SiH₃ torsion in silanethiol: the A–E splitting

The SiH₃ group of silanethiol (SMILES [SiH3]S) turns about its Si–S bond. In cm⁻¹, on 2π-periodic functions,

H = −12.4 d²/dφ² + V, V = 345(1 − cos 3φ)/2 + (1 − cos 6φ)/2.

V was fitted to MP2/def2-TZVPP energies along a relaxed scan, and F = 12.4 comes from the reduced moment of inertia; the rounded numbers define H.

H mixes the waves exp(imφ) only within a class of m modulo 3. Let E_A and E_E be the lowest levels for m ≡ 0 and m ≡ 1, and bound δ = E_E − E_A. All claims are about this model, not about experiment.

Bounds, including derived ones, are rounded outwards (lower ones down, upper ones up). Widths, ratios and the difference of two Ritz values come from the printed numbers.

With c = cos 3φ, V = 173.5 − 172.5c − c² ≥ 0. The positive function exp(bc) has local energy Hψ/ψ = V + 111.6(bc − b²(1 − c²)). At b = 0.75 that is 110.725 − 88.8c + 61.775c², least at c = 0.719, so by Barta's inequality both levels are at least 78.8.

In plane waves the diagonal is 12.4m² + 173, and m is coupled to m ± 3 by −86.25 and to m ± 6 by −0.25. For E_E keep the 3 waves m = −2, 1, 4, whose diagonal entries are 222.6, 185.4, 371.4. The lowest eigenvector of this block is about (0.552, 0.795, 0.252), and gives E_E ≤ 98.3.

Since V ≥ 0 and E_E ≤ 98.3, on the omitted waves H − E_E is at least the diagonal matrix 12.4m² − 98.3, which is 211.7 at m = −5, 509.3 at m = 7, 695.3 at m = −8 and 1141.7 at m = 10, and larger beyond. Eliminating them (a Schur complement) therefore takes at most Σₘ H_am H_mb/(12.4m² − 98.3) from the block, as a matrix in a and b. The corners lose 86.25²/211.7 + 0.25²/695.3 = 35.140 at m = −2 and 86.25²/509.3 + 0.25²/1141.7 = 14.606 at m = 4; the off-diagonal entries beside them lose 0.102 and 0.0423, and the diagonal loses 0.000418 at m = 1. With 85.0 subtracted from its diagonal, the lowered block has the positive pivots 102.5, 27.62, 0.91. So E_E ≥ 85.0.

Keeping more waves of least |m| in each class gives:

waves | E_A | E_E | δ | width/final δ | time
1 | ≤ 173.0 | ≤ 185.5 | no bound | – | 1 ms
3 | [87.97, 94.60] | [85.0, 98.3] | [−10, 11] | 22 | 7 ms
5 | [90.201, 90.274] | [91.11, 91.31] | [0.83, 1.11] | 0.30 | 20 ms
7 | [90.21284, 90.21312] | [91.15027, 91.15128] | [0.9371, 0.9385] | 0.0015 | 20 ms
9 | [90.2128738, 90.2128743] | [91.1503821, 91.1503841] | [0.9375078, 0.9375103] | 2.7×10⁻⁶ | 40 ms

With 1 wave the omitted floor, 111.6 at |m| = 3, is not above the rounded upper bound 173, so E_A has no Schur bound. Barta's bound misses E_A by 11, or 12 times δ, and the Schur bound overtakes it with 3 waves. The two levels' brackets separate with 5 waves. The difference of two Ritz values is no bound: with 3 waves it is 3.7. For silanethiol the splitting is 28.105 to 28.106 GHz, 0.0756 of the free rotor's value 12.4 cm⁻¹.

Changing one thing at a time:

change | waves | E_A | δ | lower end/0.9375078
SiD₃ (F = 10.9) | 9 | [85.288, 85.289] | [0.5756, 0.5757] | 0.614
SiT₃ (F = 10.5) | 9 | [83.891, 83.892] | [0.4967, 0.4968] | 0.530
cos 6φ term dropped | 9 | [89.846, 89.847] | [0.941079, 0.941082] | 1.00
coefficient 345 lowered to 290 | 9 | [81.646, 81.647] | [1.446, 1.447] | 1.54
coefficient 345 raised to 400 | 9 | [98.004, 98.005] | [0.6198, 0.6199] | 0.661

Without the term in cos 6φ H is Mathieu's operator with q = 345/111.6 ≈ 3.09140. The deep-well formula 669.6·√(2/π)·q^(3/4)·exp(−4√q) gives 1.099, which is 1.17 times the certified 0.941079.

Gaps and ratios use the printed bounds unless stated. Intermediate decimals and uncertified values are each rounded from full precision. The final splitting is the row with 9 waves.